A Landau-level droplet of 20 bosons at L = 17 with Gaussian repulsion: bounds from pair numbers

20 bosons in the plane are restricted to one Landau level, with orbitals of angular momentum 0, 1, 2, … and total angular momentum L = 17, which leaves 297 states. A pair of relative angular momentum m (even) has the energy V_m = (9/10)^m, as for a Gaussian potential in the lowest level. Bound the least interaction energy E.

After allowing for any numerical error, bounds are rounded outwards (lower ones down, upper ones up).

The energy is Σ V_m n_m, where n_m ≥ 0 is the mean number of pairs with that m, so conditions on the n_m bound it from below. The m of the 190 pairs sum to 20/2 times the part of L that isn't in the centre of mass, so Σ m n_m ≤ 20·17/2 = 170, a mean m ≤ 17/19. The optimum, on the convex hull of V_m, is n₀ = 105 and n₂ = 85, with V₀ = 1 and V₂ = 0.81, so E ≥ 105·1 + 85·0.81 → 173.85.

The guiding-centre structure factor at wave number √x is a mean square. Averaged over directions, that says S(x) = 10 exp(x/2) + Σ n_m L_m(x) ≥ 0, with Laguerre's L_m. That optimum satisfies this at all 19 points tried, so nothing is gained.

From above, the best single configuration, in the orbitals 0¹³ 2⁶ 5¹ (exponents are occupations), has n₀, n₂, …, n₁₄ ≈ 125.41, 50.97, 11.09, 2.53, 0, 0, 0, 0 and, from all its unrounded n_m, E ≤ 175.32. Diagonalization gives 105.00, 85.00, 0, 0, 0, 0, 0, 0 and E ≤ 173.86. So the pair bound is already sharp, to within 10⁻⁶ before rounding.

For L = 14 to 19, the best of these methods, rerun at each L, put E in [176.70, 176.71], [175.75, 175.76], [174.80, 174.81], [173.85, 173.86], [172.90, 172.91], [171.95, 171.96]. So it falls strictly on reaching L = 15, 16, 17, 18 and 19, where the lowest state can't be a centre-of-mass excitation.